Is the CCSD density matrix that of any state? Carbodiimide (HNCNH) with C–N at 1.5 Å, (8e, 8o)

The model geometry is C2, with these bond lengths in Å: each C–N 1.22; N1–H1, N2–H2 0.99. Angles: N1–C–N2 180°, H1–N1–C 126°. Dihedral: H1–N1–N2–H2 −98°. From there C–N1 and C–N2 are set to 1.5 Å, the pieces moving rigidly. H is the Coulomb Hamiltonian of 8 electrons in the 8 natural orbitals of a ¹A CASSCF/cc-pVDZ solution, with 7 inner orbitals (4 a, 3 b) kept full. This finite model is defined by its integrals in double precision, and its lower bounds say nothing about the continuum.

Orbitals (C2 labels; main atomic weights):
1 (a): σ(C–N); C 2s 50%, N 2p 45%
2 (b): σ(C–N); N 2p 59%, C 2p 38%
3 (b): π(C–N); N 2p 62%, C 2p 37%
4 (a): π(C–N); N 2p 61%, C 2p 35%
5 (a): π*(C–N); C 2p 56%, N 2p 41%
6 (b): π*(C–N); C 2p 57%, N 2p 41%
7 (a): σ*(C–N); N 2p 47%, C 2s 41%
8 (b): σ*(C–N); C 2p 50%, N 2p 29%

The determinant Φ with occupations |22220000⟩ lies at −147.6998 hartree. E is H's lowest singlet eigenvalue, in millihartree (mEh) from there, and −E will be called the correlation energy. Which positivity conditions do the CCSD moments break, and does that take the CCSD energy below E?

Energy bounds are rounded outwards (lower ones down, upper ones up), and the Hartree–Fock, MP2, CCSD and CCSD(T) energies towards E. The bounds' gaps, and the percentages that follow, come from the printed numbers.

⟨H⟩ is linear in the one- and two-electron density matrices (the moments), so its minimum under conditions that every state obeys is a lower bound, here certified in interval arithmetic. The minimizing moments are called the optimum. With annihilators a, occupations n = a†a and their total N, ⟨B†B⟩ ≥ 0 for any linear combination B of monomials aa (D), a†a† (Q) or a†a (G). For aaa (T1) or a†aa (T2), the three-electron terms cancel in ⟨B†B + BB†⟩ ≥ 0. The moments are spin-invariant, and obey the sum rules ⟨X(N − 8)⟩ = ⟨XS_z⟩ = 0 for X = 1 or a†a.

Full CI (900 ¹A functions) gives a state Ψ with the leading weights |22220000⟩ 0.838, |22111100⟩ 0.041, |22202000⟩ 0.018, |22020200⟩ 0.017, |12120110⟩ 0.0094, |12211010⟩ 0.0081. Ψ proves E ≤ −193.851 and is numerically exact, so a lower bound's gap to that is its own slack. MP2, CCSD (iterated from the CISD amplitudes) and CCSD(T) are floating-point values for the same H, on the restricted Hartree–Fock solution that Φ relaxes to. Its HOMO–LUMO gap is 0.58 hartree. In mEh from Φ, it lies at −4.592, MP2 at −154.070, CCSD at −189.097 and CCSD(T) at −191.926.

The CCSD moments are symmetrized matrix elements between its left (Λ) and right states. They obey the sum rules and give its energy, but since the two states differ, squares need not be positive. Like the optima, they are uncertified. In this selection, n with no arrow counts both spins, and S is an orbital's spin.
rounded mean of | Ψ | CCSD | DQG+T1+T2 | DQG
n₁ | 1.957 | 1.961 | 1.955 | 1.937
n₂ | 1.947 | 1.952 | 1.944 | 1.941
n₃ | 1.875 | 1.882 | 1.873 | 1.857
n₄ | 1.874 | 1.881 | 1.872 | 1.857
n₅ | 0.126 | 0.118 | 0.128 | 0.145
n₆ | 0.126 | 0.118 | 0.128 | 0.147
n₇ | 0.068 | 0.061 | 0.072 | 0.079
n₈ | 0.027 | 0.026 | 0.028 | 0.036
a†₅↑a†₅↓a₄↓a₄↑ | −0.135 | −0.134 | −0.138 | −0.156
a†₆↑a†₆↓a₃↓a₃↑ | −0.133 | −0.132 | −0.135 | −0.151
a†₆↑a†₆↓a₄↓a₄↑ | −0.078 | −0.075 | −0.076 | −0.059
S₃·S₄ | −0.032 | −0.033 | −0.032 | −0.035
S₅·S₆ | −0.032 | −0.033 | −0.032 | −0.033

An eigenvalue is the least value of a condition's mean square over B with coefficients of norm 1. For the CCSD moments:
condition | eigenvalue | its operator B
D | −0.00042 | 0.73 a₅↓a₅↑ − 0.68 a₆↓a₆↑ + …
Q | −0.00043 | 0.74 a†₃↑a†₃↓ − 0.54 a†₄↑a†₄↓ − 0.23 a†₁↑a†₄↓ + 0.23 a†₁↓a†₄↑ − 0.13 a†₁↑a†₁↓ + …
G | −0.00068 | 0.49 a†₃↑a₅↑ − 0.49 a†₃↓a₅↓ − 0.48 a†₄↑a₆↑ + 0.48 a†₄↓a₆↓ + …
T1 | above −10⁻⁵ | –
T2 | −0.0014 | 0.36 n₅↑a₄↑ + 0.33 n₅↓a₄↑ + 0.27 n₆↑a₄↑ − 0.24 a†₆↑a₅↑a₃↑ − 0.22 a†₆↓a₅↓a₃↑ + …

CCSD violates D, for example on orbitals 3, 4 [π(C–N)] and 5, 6 [π*(C–N)]. Take B₁ = a₄↓a₃↑, B₂ = a₄↑a₃↓ and B₃ = a₆↓a₅↑.
rounded mean of | Ψ | CCSD
B₁†B₁ = n₃↑n₄↓ | 0.90003 | 0.90383
B₂†B₂ = n₃↓n₄↑ | 0.90003 | 0.90383
B₃†B₃ = n₅↑n₆↓ | 0.02536 | 0.02169
B₁†B₂ = a†₃↑a†₄↓a₄↑a₃↓ | −0.02165 | −0.02200
B₁†B₃ = a†₃↑a†₄↓a₆↓a₅↑ | 0.10689 | 0.10495
B₂†B₃ = a†₃↓a†₄↑a₆↓a₅↑ | −0.09762 | −0.09602
For B = B₁ − B₂ − 9B₃, the last column gives ⟨B†B⟩ = 0.90383 + 0.90383 + 81×0.02169 + 2×0.02200 − 18×0.10495 − 18×0.09602 = −0.00891, against 0.21634 in Ψ.

CCSD violates Q, for example on orbitals 3, 4 [π(C–N)] and 5, 6 [π*(C–N)]. Take B₁ = a†₅↑a†₆↑ and B₂ = a†₃↑a†₄↑.
rounded mean of | Ψ | CCSD
B₁†B₁ = (1−n₅↑)(1−n₆↑) = 1 − n₅↑ − n₆↑ + n₅↑n₆↑ | 0.87816 | 0.88188
B₂†B₂ = (1−n₃↑)(1−n₄↑) = 1 − n₃↑ − n₄↑ + n₃↑n₄↑ | 0.00391 | −0.00003
B₁†B₂ = a₆↑a₅↑a†₃↑a†₄↑ = a†₃↑a†₄↑a₆↑a₅↑ | 0.00927 | 0.00894
The last column's −0.00003 for B₂ is already impossible, and the cross term makes it worse. For B = B₁ − 58B₂, ⟨B†B⟩ = 0.88188 − 3364×0.00003 − 116×0.00894 = −0.25608, against 12.95608 in Ψ.

CCSD violates G, for example on orbitals 3, 4 [π(C–N)] and 5, 6 [π*(C–N)]. Take B₁ = a†₅↑a₃↓, B₂ = a†₆↑a₄↓ and B₃ = a†₃↑a₅↓.
rounded mean of | Ψ | CCSD
B₁†B₁ = n₃↓(1−n₅↑) = n₃↓ − n₃↓n₅↑ | 0.89425 | 0.89786
B₂†B₂ = n₄↓(1−n₆↑) = n₄↓ − n₄↓n₆↑ | 0.89419 | 0.89773
B₃†B₃ = (1−n₃↑)n₅↓ = n₅↓ − n₃↑n₅↓ | 0.01971 | 0.01570
B₁†B₂ = a†₃↓a₅↑a†₆↑a₄↓ = −a†₃↓a†₆↑a₅↑a₄↓ | −0.01553 | −0.01540
B₁†B₃ = a†₃↓a₅↑a†₃↑a₅↓ = −a†₃↑a†₃↓a₅↓a₅↑ | 0.07621 | 0.07285
B₂†B₃ = a†₄↓a₆↑a†₃↑a₅↓ = a†₃↑a†₄↓a₆↑a₅↓ | −0.09762 | −0.09602
For B = 2B₁ − 3B₂ − 27B₃, the last column gives ⟨B†B⟩ = 4×0.89786 + 9×0.89773 + 729×0.01570 + 12×0.01540 − 108×0.07285 − 162×0.09602 = −0.12193, against 2.13454 in Ψ.

The lower bounds L are:
conditions | L | gap over −E | seconds
DQ | −1094.107 | 464% | 0.2
DQG | −220.892 | 14% | 0.4
DQG+T1 | −204.254 | 5.4% | 0.7
DQG+T1+T2 | −195.830 | 1.0% | 4.8
Each comes with an identity ⟨H⟩ − L = a sum of squares, which holds for any moments that obey the sum rules. Split by condition, the certificates found give, in mEh:
certificate | moments | D | Q | G | T1 | T2 | rounding | ⟨H⟩ − L
DQ | Ψ | 421.686 | 478.568 | – | – | – | 0.002 | 900.256
DQ | CCSD | 419.099 | 485.910 | – | – | – | 0.001 | 905.010
DQG | Ψ | 2.155 | 4.071 | 20.814 | – | – | 0.001 | 27.041
DQG | CCSD | 2.089 | 4.085 | 25.621 | – | – | 0.000 | 31.795
DQG+T1 | Ψ | 0.373 | 0.292 | 5.218 | 4.519 | – | 0.001 | 10.403
DQG+T1 | CCSD | 0.213 | 0.259 | 10.065 | 4.620 | – | 0.000 | 15.157
DQG+T1+T2 | Ψ | 0.016 | 0.025 | 0.811 | 0.000 | 1.125 | 0.002 | 1.979
DQG+T1+T2 | CCSD | 0.024 | 0.029 | 2.910 | 0.000 | 3.769 | 0.001 | 6.733

CCSD is at least 4.754 mEh above E (about 2.5% of −E), although no state has its moments. CCSD(T) is at least 1.925 mEh above E (about 0.99% of −E). MP2 is at least 39.781 mEh above E (about 21% of −E).